Weighted clusters for the spin-1/2 Heisenberg model on a planar tiling (5⁴; 5².8), J = (0.6, 1, 0.8)

Spins 1/2 sit on an infinite planar tiling with the polygons (5⁴; 5².8) around its vertices. Its 2D cell has nine sites (A, B1 to B4, C1 to C4), and C3(0,−1) is C3 shifted by (0,−1) cells. Each cell's 14 bonds form three symmetry classes:
class 1, J₁ = 0.6: B1–C2, B1–C4, B2–C1, B2–C3(0,−1), B3–C1, B3–C2(1,0), B4–C3, B4–C4(1,1) (making octagons)
class 2, J₂ = 1: B1–B2, B3–B4 (making dimers)
class 3, J₃ = 0.8: A–C1, A–C2, A–C3, A–C4(0,1) (making four-arm stars)
H = Σ J Sᵢ·Sⱼ counts each bond once, with ħ = 1. Bound the ground-state energy per site, e.

Bounds are rounded outwards (lower ones down, upper ones up). Unless stated otherwise, gaps and percentages come from the printed numbers.

Let c₁, c₂, c₃ be the means of ⟨S·S⟩ over each class. Then e = (8/15)c₁ + (2/9)c₂ + (16/45)c₃. Adding angular momenta shows 2c₁ + c₂ ≥ −5/4 on a three-arm star (B1, B2, C2, C4), 2c₁ + c₃ ≥ −5/4 on a three-arm star (C1, A, B2, B3) and 4c₃ ≥ −3/2 on a four-arm star (A, C1, C2, C3, C4(0,1)). Multiplying by 2/9, 2/45 and 7/90 and summing gives e ≥ −0.4500.

Any state bounds e from above. These repeat a unit along the given cell vectors, perhaps with commuting or disjoint gates on top, so that interval arithmetic can evaluate them on the infinite lattice.
optimized unit | repeated by | e ≤
18 unentangled spins | (1,1) (1,−1) | −0.2266
18 spins with 28 commuting gates exp(−iθSᶻSᶻ), one a bond, in local axes | (1,1) (1,−1) | −0.3303
one 16-site and one 11-site cluster | (1,1) (1,−2) | −0.3311
one 16-site and one 2-site cluster joined by three 4-site and one 3-site gate | (1,1) (1,−1) | −0.3445

For Anderson's cluster bound, spread one cell's total couplings, 4.8 for c₁, 2 for c₂ and 3.2 for c₃, over the matching terms in a cluster, to make an operator W. Averaged over its symmetry copies, ⟨W⟩ = 9e in the ground state, so e ≥ λ/9 for its lowest eigenvalue λ. The weights can be tuned, and other terms added with weights that cancel over equivalent places, since neither changes that average. These are six of 49 clusters tried with tuned weights, each the best trade-off of bound and simplicity in its size range, except V, picked as a weaker contrast:
I, a class-1 bond with three of its four neighbours and one further site: B1, C2, B2, A, C4, C1
II, A with three of its four neighbours and four further sites: A, C1, C2, C3, B1, B4, B2, B3
III, C1 with its three neighbours and seven further sites: C1, A, C4(0,1), B2, B3, C2, C3, B1, B4, C2(1,0), C3(0,−1)
IV, a class-1 bond with its four neighbours and seven further sites: B1, C2, B2, A, B3(−1,0), C4, C1, C4(0,1), B4(−1,0), C3(0,−1), A(0,−1), C3, C1(−1,0)
V, A with its four neighbours and eight further sites: A, C1, C2, C3, C4(0,1), B1, B2, B3, B4, B1(0,1), B2(0,1), B3(−1,0), B4(−1,0)
VI, a class-2 bond with its four neighbours and ten further sites: B1, B2, C1, C2, C4, C3(0,−1), A, A(0,−1), B3, B3(−1,0), B4(0,−1), B4(−1,−1), C3, C1(0,−1), C2(0,−1), C4(0,1)

The table has certified lower bounds on e, with the number of free weights in brackets. The gap is from a row's best bound to the best trial state's energy, relative to that energy's magnitude, 0.3445.
cluster | sites | bonds by class | equal weights | tuned weights | added pair terms | added four-site terms | gap | seconds
I | 6 | 3+1+2 | −0.4533 | −0.4154 (3) | −0.4126 (6) | −0.4112 (13) | 19% | 0.1
II | 8 | 4+2+3 | −0.4415 | −0.4070 (2) | −0.4039 (4) | −0.4014 (10) | 17% | 0.2
III | 11 | 6+2+4 | −0.4253 | −0.3878 (4) | −0.3739 (11) | −0.3703 (59) | 7.5% | 2
IV | 13 | 7+2+6 | −0.4131 | −0.3819 (12) | −0.3711 (50) | not run | 7.7% | 7
V | 13 | 8+4+4 | −0.3864 | none free | none free | none free | 12% | 0.2
VI | 16 | 8+1+8 | −0.4821 | −0.3809 (2) | −0.3679 (8) | not run | 6.8% | 20
On VI, tuned weights close 74% of the gap from −0.4821 and added pair terms 9.4%.

Number the sites of IV from 1 to 13. Each row's terms share its weight evenly.
for | terms | equal weight | mean in a ground state of that W | tuned weight
c₁ | 1–2 | 24/35 | −0.500 | 1.32
c₁ | 1–6 | 24/35 | −0.342 | 0.65
c₁ | 2–5 | 24/35 | −0.240 | 1.03
c₁ | 3–7 | 24/35 | −0.523 | 0.72
c₁ | 3–10 | 24/35 | −0.327 | 0.51
c₁ | 5–13 | 24/35 | −0.541 | 0.35
c₁ | 8–9 | 24/35 | −0.573 | 0.22
c₂ | 1–3 | 1 | −0.229 | 1.45
c₂ | 5–9 | 1 | −0.358 | 0.55
c₃ | 2–4 | 8/15 | −0.095 | 1.26
c₃ | 4–7 | 8/15 | −0.223 | 0.7
c₃ | 4–8 | 8/15 | −0.207 | 0.46
c₃ | 4–12 | 8/15 | −0.602 | 0.26
c₃ | 6–11 | 8/15 | −0.405 | 0.26
c₃ | 10–11 | 8/15 | −0.420 | 0.26
Equal weights let c₃ be −0.602 on 4–12 but −0.095 on the equivalent 2–4. Tuning gives these two terms the weights 0.26 and 1.3, and both means become −0.298 in a mixture of the tuned W's lowest states. For total Sᶻ = 1/2, 3/2, 5/2, 7/2, 9/2, W's lowest levels are −3.4375, −3.4342, −3.3154, −2.9270, −2.0203, and no other sector goes below the least of them. With these rounded weights, interval Cholesky factorization proves W ≥ −3.4375, so e ≥ −0.3820. The table's −0.3819 comes from a separate certificate, with the weights tuned to seven decimals.

That optimum still tells apart operators that the lattice makes equivalent. Added terms equalize the sets (a), (b) and (c) in turn, each the best of up to four tried, using 14 of the 38 further free weights.
set | added terms | mean just before its turn | weight
(a) | S·S on 2–7 | −0.001 | −0.133
(a) | S·S on 2–8 | 0.037 | 0.033
(a) | S·S on 6–10 | −0.093 | −0.15
(a) | S·S on 7–12 | 0.158 | 0.146
(a) | S·S on 8–12 | 0.195 | 0.104
(b) | S·S on 1–7 | 0.096 | −0.278
(b) | S·S on 1–10 | 0.101 | 0.073
(b) | S·S on 2–3 | 0.108 | −0.021
(b) | S·S on 2–9 | 0.122 | −0.017
(b) | S·S on 3–6 | 0.116 | 0.321
(b) | S·S on 5–8 | 0.072 | −0.403
(b) | S·S on 9–13 | 0.226 | 0.325
(c) | S·S on 2–11 | −0.124 | −0.049
(c) | S·S on 4–6 | −0.097 | −0.003
(c) | S·S on 4–10 | −0.073 | 0.07
(c) | S·S on 4–13 | −0.068 | 0.028
(c) | S·S on 7–11 | −0.145 | −0.046
The 15 earlier weights are now 1.348, 0.757, 1.119, 0.511, 0.415, 0.534, 0.116, 1.335, 0.665, 1.299, 0.717, 0.651, 0.425, 0.054, 0.054. With this rounding, W ≥ −3.3517, so e ≥ −0.3725, a gain of 0.0095. With unrounded weights, the three steps bring 62%, 34% and 3% of the gain (99% in all, owing to rounding). The table's −0.3711 comes from a separate certificate, with all 50 free weights tuned to seven decimals.

The best lower bound is the table's entry for VI with added pair terms, whose certificate isn't printed. So −0.3679 ≤ e ≤ −0.3445, which is 0.1179 to 0.1413 below the unentangled state's −0.2266. Diagonalizing 18 sites with periods (1,1) (1,−1) gives an uncertified −0.3605.
uncertified mean | optimum of cluster VI | best trial state | difference × coefficient in e
c₁ | −0.3411 | −0.2659 | 0.0401
c₂ | −0.3911 | −0.4605 | −0.0154
c₃ | −0.2785 | −0.2824 | −0.0014
The last column adds up to 0.0233, which differs from cluster VI's gap of 0.0234 owing to rounding.

Retuning cluster IV, without added terms, at other values of J₃ gives these bounds, beside its uncertified means:
J₃ | e ≥ | c₁ | c₂ | c₃
0.2 | −0.3140 | −0.40 | −0.38 | −0.19
0.4 | −0.3333 | −0.39 | −0.37 | −0.24
0.6 | −0.3564 | −0.38 | −0.37 | −0.28
1 | −0.4091 | −0.36 | −0.35 | −0.31
1.2 | −0.4373 | −0.35 | −0.35 | −0.32
1.6 | −0.4958 | −0.34 | −0.35 | −0.33
Used as a trial state at another J₃, the original ground state has energy e + ((4/9)c₃)(J₃ − 0.8), which can't be below that row's bound. Since e ≤ −0.3445, J₃ = 1.6 gives c₃ ≥ (−0.4958 + 0.3445)/(16/45) ≥ −0.426 and J₃ = 0.2 gives c₃ ≤ (−0.3140 + 0.3445)/(−4/15) ≤ −0.114.